Weighted Anderson clusters for a spin-½ Heisenberg strip with four sites, one triangle and one hexagon per cell

Each cell n ∈ ℤ has spins aₙ, bₙ, cₙ and dₙ of length ½ (ħ = 1), and

H = Σₙ [0.5 (aₙ·bₙ + bₙ·cₙ) + aₙ·cₙ + bₙ·dₙ + cₙ·aₙ₊₁ + dₙ·dₙ₊₁].

Bound the ground-state energy per cell, e, by sharing each coupling among its copies in a finite cluster, equally and then optimally.

Gaps come from the printed, rounded bounds.

If the translates of K add up to H, then e is at least K's lowest level. All bounds are verified and rounded outwards. On the consecutive sites c₁, d₁, a₂, b₂, c₂, d₂ (written c₁…d₂), equal shares give

K = (1/2) (a₂·b₂ + b₂·c₂) + a₂·c₂ + b₂·d₂ + c₁·a₂ + d₁·d₂.

The sectors of K begin at −2.129 for total spin 0 (5 multiplets), −1.986 for 1 (9), −0.509 for 2 (5) and 1.25 for 3 (1). So e ≥ −2.129.

On b₁…d₂, equal shares give

K = (1/2) (a₂·b₂ + b₁·d₁ + b₂·d₂) + (1/4) (b₁·c₁ + b₂·c₂) + a₂·c₂ + c₁·a₂ + d₁·d₂.

The sectors of K begin at −2.071 for total spin ½ (14 multiplets), −1.795 for 3/2 (14), −0.489 for 5/2 (6) and 1.25 for 7/2 (1). So e ≥ −2.071.

The lowest multiplet has ⟨b₁·c₁⟩ = −0.35 and ⟨b₂·c₂⟩ = 0.17; ⟨b₁·d₁⟩ = −0.408 and ⟨b₂·d₂⟩ = −0.423. To first order, moving part of a positive coupling to a copy with a higher mean raises the level, though the joint optimum need not follow this for every copy. Optimizing and rounding gives

K = 0.5 a₂·b₂ + 0.12 b₁·c₁ + 0.38 b₂·c₂ + a₂·c₂ + 0.1 b₁·d₁ + 0.9 b₂·d₂ + c₁·a₂ + d₁·d₂.

The sectors of K begin at −2.032 for total spin ½, −1.917 for 3/2, −0.500 for 5/2 and 1.25 for 7/2. So e ≥ −2.032.

Matrix-product states of bond dimension χ give e ≤ −1.388 (χ = 2), −1.689 (χ = 4), −1.756 (χ = 8), −1.774 (χ = 16), −1.778 (χ = 32) and −1.779 (χ = 48). For 13 of the 29 clusters tried, picked by their results, the table has the lower bound with equal shares, that level's total spin, and the bound with optimized shares. A gap is the distance to −1.779 as a fraction of |e| ≈ 1.779.

cluster | spins | states | equal shares | total spin | gap | optimized | gap | time
c₁…d₂ | 6 | 64 | −2.129 | 0 | 20% | −2.129 | 20% | 0.02 s
c₁…a₃ | 7 | 128 | −2.029 | ½ | 14% | −2.029 | 14% | 0.02 s
b₁…a₃ | 8 | 256 | −2.109 | 0 | 19% | −2.029 | 14% | 0.06 s
d₁…d₃ | 9 | 512 | −1.966 | ½ | 11% | −1.907 | 7.2% | 0.09 s
a₁…b₃ | 10 | 1024 | −2.056 | 0 | 16% | −1.967 | 11% | 0.1 s
b₁…c₃ | 10 | 1024 | −2.021 | 0 | 14% | −1.966 | 11% | 0.2 s
c₁…d₃ | 10 | 1024 | −1.947 | 0 | 9.4% | −1.846 | 3.8% | 0.1 s
d₁…a₄ | 10 | 1024 | −1.946 | 0 | 9.4% | −1.852 | 4.1% | 0.1 s
b₁…d₃ | 11 | 2048 | −1.925 | ½ | 8.2% | −1.846 | 3.8% | 0.2 s
a₁…d₃ | 12 | 4096 | −1.900 | 0 | 6.8% | −1.844 | 3.7% | 0.6 s
d₁…d₄ | 13 | 8192 | −1.890 | ½ | 6.2% | −1.829 | 2.8% | 0.6 s
a₁…a₄ | 13 | 8192 | −1.894 | ½ | 6.5% | −1.827 | 2.7% | 0.7 s
c₁…d₄ | 14 | 16384 | −1.895 | 0 | 6.5% | −1.812 | 1.9% | 2 s

So −1.812 ≤ e ≤ −1.779. The lower bound comes from the row c₁…d₄, by a separate certificate that is not printed. Optimized, c₁…d₃ already beats the −1.890 of 13 spins with equal shares. The cluster a₁…b₃, which cuts c₀·a₁, d₀·d₁ on the left and b₃·c₃, a₃·c₃, b₃·d₃, d₂·d₃ on the right, leaves an optimized gap of 0.188, which is 2.8 times the 0.067 of c₁…d₃, which cuts b₁·c₁, a₁·c₁, b₁·d₁, d₀·d₁ on the left and c₃·a₄, d₃·d₄ on the right. On b₁…d₃ optimizing gains 0.079. With the rest kept equal, reweighting aₙ·bₙ and bₙ·cₙ alone recovers 17% of the unrounded gain; aₙ·cₙ, bₙ·dₙ, cₙ·aₙ₊₁ and dₙ·dₙ₊₁ alone, 53% (separate gains need not add up).

On c₁…d₄, the rounded shares below, listed from left to right, prove e ≥ −1.813. This cluster's −1.812 in the table above uses the shares before rounding. At the optimum, some state of the lowest level gives all copies of a term one mean. The means are uncertified.

term | copies' means at equal shares | new shares | common mean at the optimum | trial state
aₙ·bₙ | 0.06, −0.11, 0.01 | 0.17, 0.26, 0.07 | −0.063 | −0.080
bₙ·cₙ | −0.38, 0.04, −0.10 | 0.2, 0.26, 0.04 | −0.072 | −0.080
aₙ·cₙ | −0.23, −0.46, −0.56 | 0.33, 0.51, 0.16 | −0.369 | −0.281
bₙ·dₙ | −0.41, −0.62, −0.67 | 0.43, 0.5, 0.07 | −0.586 | −0.612
cₙ·aₙ₊₁ | −0.69, −0.43, −0.39 | 0.12, 0.5, 0.38 | −0.515 | −0.572
dₙ·dₙ₊₁ | −0.52, −0.21, −0.25 | 0.22, 0.49, 0.29 | −0.274 | −0.233

Periodic rings have the uncertified energies per cell −1.7901 for 3 cells (inside [−1.812, −1.779]) and −1.8069 for 4 (inside).

With coupling J on aₙ·cₙ, bₙ·dₙ, cₙ·aₙ₊₁ and dₙ·dₙ₊₁, the cluster b₁…d₂ has these rounded best shares. The upper bounds use χ ≤ 16.

J | equal-share bound | shares of bₙ·cₙ | bₙ·dₙ | e ≥ | e ≤
0.25 | −0.788 | 0.15, 0.35 | 0.05, 0.2 | −0.742 | −0.658
0.5 | −1.143 | 0.15, 0.35 | 0.1, 0.4 | −1.089 | −0.964
1.5 | −3.046 | 0.11, 0.39 | 0.105, 1.395 | −3.018 | −2.628
2 | −4.033 | 0.105, 0.395 | 0.105, 1.895 | −4.014 | −3.491